Ising model on the two-layer bcc(110) film, with J₁, J₁′, J₂ and h

The infinite two-layer bcc(110) film consists of the integer points (x, y, z) with z = 0 or 1 and x + y + z even, with metric R² = x² + 2y² + 2z². Each site has a spin σ = ±1, and H = Σ J σᵢσⱼ − Σ h σᵢ, counting each pair once, with couplings labelled by symmetry class.

class | R² | example | pairs per site
1 | 3 | (0,0,0) to (1,1,0), Δz = 0 | 2
1′ | 3 | (0,0,0) to (1,0,1), Δz = ±1 | 1
2 | 4 | (0,0,0) to (0,1,1), Δz = ±1 | 1

Bound the ground-state energy per site, E₀, for (J₁, J₁′, J₂, h) = (3, 2, 1, 15) and (−3, 1, −2, 1).

With spatial averages M = ⟨σ⟩ and C = ⟨σᵢσⱼ⟩, the energy per site is E = 2J₁C₁ + J₁′C₁′ + J₂C₂ − hM. An inequality that holds in every state of a small cluster can be averaged over all the cluster's symmetry images. That makes it a linear constraint on these moments in any configuration, periodic or not. Below, a, b, c, … are the values on a cluster's sites, in order, and brackets give the classes of their pairs. Each step adds a constraint that the last optimum violates, and minimizes E again. The steps were picked from a wider search, with the final certificate known.

For (3, 2, 1, 15), E = −15M + 6C₁ + 2C₁′ + C₂. Term by term, E ≥ −24 at the moments (M, C₁, C₁′, C₂) = (1, −1, −1, −1).
On the pair a (0,0,0), b (1,1,0) [in class 1], L₁ = ⟨(1−a)(1−b)⟩ = 1 − 2M + C₁ ≥ 0. It was −2 at the last optimum; now linear programming gives E ≥ −12 at (1, 1, −1, −1).
On (0,0,0), (1,0,1) [in class 1′], L₂ = ⟨(1−a)(1−b)⟩ = 1 − 2M + C₁′ ≥ 0. It was −2; now E ≥ −9 at (0, −1, −1, −1).
On the triangle a (0,0,0), b (1,1,0), c (1,0,1) [ab in class 1; ac in 1′; bc in 2], ⟨(a+b+c)²⟩ = 3 + 2C₁ + 2C₁′ + 2C₂ ≥ 1, as the sum is odd, so L₃ = 1 + C₁ + C₁′ + C₂ ≥ 0. It was −2; now E ≥ −17/2 at (1/2, 0, 0, −1).
On (0,0,0), (0,1,1) [in class 2], L₄ = ⟨(1−a)(1−b)⟩ = 1 − 2M + C₂ ≥ 0. It was −1; now E ≥ −8 at (1/3, −1/3, −1/3, −1/3).
On the tetrahedron a (0,0,0), b (1,1,0), c (1,0,1), d (0,1,1) [ab, cd in 1; ac, bd in 1′; ad, bc in 2], ⟨(a+b+c+d−1)²⟩ = 5 − 8M + 4C₁ + 4C₁′ + 4C₂ ≥ 1, so L₅ = 1 − 2M + C₁ + C₁′ + C₂ ≥ 0. It was −2/3; now E ≥ −15/2 at (1/2, 0, 0, 0).
The certificate is E + 15/2 = (21/4)L₁ + (5/4)L₂ + (1/4)L₄ + (3/4)L₅, in which no term is negative. From above, a search of periodic cells suggests σ = −1 only where 2x + z ≡ 0 mod 4 (4-site cell). Per cell 4 of 8, 2 of 4 and 2 of 4 pairs are antiparallel, which matches the optimum, so E₀ = −15/2.
Relative to the ordering energy (a uniformly random configuration’s energy minus this one’s), 15/2, the gap went 220%, 60%, 20%, 13%, 6.7%, 0, and dropping one constraint reopens it to 140% (L₁), 33% (L₂), 6.7% (L₄) or 6.7% (L₅). For general couplings the multipliers are (4J₁ − 2J₁′ − 2J₂ + h)/4 on L₁, (2J₁′ + h − 4J₁ − 2J₂)/4 on L₂, (2J₂ + h − 4J₁ − 2J₁′)/4 on L₄ and (4J₁ + 2J₁′ + 2J₂ − h)/4 on L₅. Varying J₂ alone, the proof holds for 1/2 ≤ J₂ ≤ 7/2. Below 1/2 the structure is beaten by σ = −1 only where x ≡ 0 mod 2 (4-site cell), with moments (0, −1, −1, 1). Above 7/2 it is beaten by σ = −1 only where y ≡ 0 mod 2 (4-site cell), with moments (0, −1, 1, −1).

For (−3, 1, −2, 1), E = −M − 6C₁ + C₁′ − 2C₂. With L₁ to L₅, E ≥ −9 at (0, 1, −1, 1).
On the sites of L₃, (a−b+c)² ≥ 1 gives L₆ = 1 − C₁ + C₁′ − C₂ ≥ 0. It was −2; now E ≥ −8 at (1, 1, 1, 1).
The certificate is E + 8 = (1/2)L₂ + (1/2)L₆ + (11/2)(1 − C₁) + (3/2)(1 − C₂). Take σ = +1 everywhere. Per cell 0 of 4, 0 of 2 and 0 of 2 pairs are antiparallel, which matches the optimum, so E₀ = −8.
Relative to the ordering energy, 8, the gap went 13%, 0, and dropping one constraint reopens it to 13% (L₆). Dropping just L₂ costs nothing. As C₁′ = 1 + L₆ − (1 − C₁) − (1 − C₂), and C₁′ ≤ 1 always, any configuration within ε of E₀ has 1 − (2/3)ε ≤ C₁′ ≤ 1.

The searches whose results were kept took 0.5 s.